The monomer–dimer gas on the pyrochlore lattice

The infinite pyrochlore lattice has sites A, B, C and D in each cell (r₁,r₂,r₃). The bonds are A–B, A–B(−1,0,0), A–C, A–C(0,−1,0), A–D, A–D(0,0,−1), B–C, B–C(1,−1,0), B–D, B–D(1,0,−1), C–D, C–D(0,1,−1) and their translates, where a bare letter means cell 0. Dimers cover bonds, no two sharing a site, with activity z = 1. Bound the pressure p = lim (ln Z)/N per site.

Bounds are rounded outwards (lower ones down, upper ones up). Gaps and percentages come from the printed numbers.

By Heilmann–Lieb the matching polynomial's roots are real, with squares x ≤ 4(6 − 1) = 20. So p is the mean of g(x) = ½ ln(1 + x), whose derivatives alternate in sign. By Godsil, ⟨xᵏ⟩ counts closed walks of length 2k on the tree of self-avoiding paths.

From any site, the paths of 1, 2, … steps number 6, 30, 138, 630, 2898, and the closed walks of 2, 4, … steps 6, 6² + 6×5 = 66, 6³ + 2×6×30 + 6×5² + 138 = 864, then 12294 and 183816.
With eight rings of 3 bonds per cell, the mean first departs from that on the tree of all non-reversing paths at k = 3: 876 − 6×8/4 = 864.

For k = 0, 1, …, the moments mₖ = ⟨xᵏ⟩ begin 1, 6, 66, 864, 12294, 183816, 2840928, 44967600. The means of (20 − x)xᵏ begin 14, 54, 456, 4986, 62064, 835392.

A Gauss, Radau or Lobatto rule replaces the spectrum by a few weighted nodes with the same moments up to order K, fixing none, one or both ends of x's range as nodes. The others are the roots of a polynomial that is orthogonal under the weight which vanishes at those ends. The rule integrates a Hermite interpolant of g, whose remainder has one sign, so rules with a node at 0 give lower bounds and the others upper bounds.
K = 1: Lobatto gives (7/10) g(0) + (3/10) g(20), so p ≥ 0.456.
   Gauss gives g(6), so p ≤ 0.973.
K = 2: Radau gives (5/11) g(0) + (6/11) g(11), so p ≥ 0.677.
   Radau gives (98/113) g(27/7) + (15/113) g(20) ≈ 0.6853 + 0.2021, so p ≤ 0.888.
K = 3: Lobatto gives (289/760) g(0) + 0.5534 g(76/9) + (69/1040) g(20) ≈ 0 + 0.621 + 0.101, so p ≥ 0.722.
   Gauss, from the roots of 5x² − 78x + 138, gives 0.6561 g((39 − √831)/5) + 0.3439 g((39 + √831)/5) ≈ 0.364 + 0.461, so p ≤ 0.825.
K = 4: Radau, from the roots of 23x² − 465x + 1803, gives (177/601) g(0) + 0.4687 g(5.231) + 0.23675 g(14.987) ≈ 0 + 0.4288 + 0.3281, so p ≥ 0.756.
   Radau, from the roots of 289x² − 3765x + 5109, gives 0.58165 g(1.5387) + 0.3833 g(11.49) + 0.03508 g(20) ≈ 0.2709 + 0.4839 + 0.0534, so p ≤ 0.809.
K = 5: Lobatto, from the roots of 1703x² − 29940x + 95583, gives 0.2605 g(0) + 0.4381 g(4.192) + 0.2821 g(13.39) + 0.01934 g(20) ≈ 0 + 0.361 + 0.376 + 0.029, so p ≥ 0.766.
   Gauss, from the roots of 59x³ − 1470x² + 8949x − 7650, gives 0.4802 g(1.018) + 0.3490 g(8.022) + 0.1708 g(15.88) ≈ 0.169 + 0.384 + 0.241, so p ≤ 0.794.
K = 6: Radau, from the roots of 11475x³ − 338831x² + 2810580x − 5636991, gives 0.2168 g(0) + 0.3817 g(2.950) + 0.2735 g(10.12) + 0.1280 g(16.46) ≈ 0 + 0.262 + 0.329 + 0.183, so p ≥ 0.774.
   Radau, from the roots of 22635x³ − 503497x² + 2645580x − 1866057, gives 0.4372 g(0.8322) + 0.3381 g(6.762) + 0.21386 g(14.650) + 0.01085 g(20) ≈ 0.1324 + 0.3464 + 0.2941 + 0.0165, so p ≤ 0.790.

Gaps are relative to the last row's midpoint, p ≈ 0.782, and K = 9 is skipped.
K | p ≥ | p ≤ | gap/p
6 | 0.774 | 0.790 | 2.0%
7 | 0.7770 | 0.7854 | 1.1%
8 | 0.7794 | 0.7841 | 0.60%
10 | 0.7808 | 0.7824 | 0.20%
11 | 0.78109 | 0.78198 | 0.11%
These rules and 11 exact moments took 1 s. The Mayer series begins 3 − 33/2 + 144 − 6147/4 ≈ −1406, with growing terms. Over a range of z, K = 8 gives:
z | p ≥ | p ≤
1/4 | 0.382586 | 0.382667
1/2 | 0.56292 | 0.56376
1 | 0.7794 | 0.7841
2 | 1.023 | 1.040
4 | 1.286 | 1.327
10 | 1.650 | 1.740

The covered share of the sites is ρ = ⟨zx/(1 + zx)⟩. Its derivatives in x alternate too, and the rules without the top node are Padé approximants. These are the first few.
ρ ≤ 6z/(1 + 6z) ≤ 0.8572
ρ ≥ 6z/(1 + 11z) = 0.5000
ρ ≤ (30z + 138z²)/(5 + 78z + 138z²) ≤ 0.7602
ρ ≥ (138z + 1272z²)/(23 + 465z + 1803z²) ≥ 0.6154
ρ ≤ (354z + 4926z² + 7650z³)/(59 + 1470z + 8949z² + 7650z³) ≤ 0.7133
K = 11 gives 0.6759 ≤ ρ ≤ 0.6809. The Bethe approximation, which ignores rings, gives p ≈ 0.7850, and that lies 0.39% of p above the upper bound. As z → ∞, the upper rule for ½⟨ln x⟩ puts the entropy of close-packed dimers at most 0.5209 per site, where the Brègman–Kahn–Lovász bound ln(6!)/12 is 0.5483.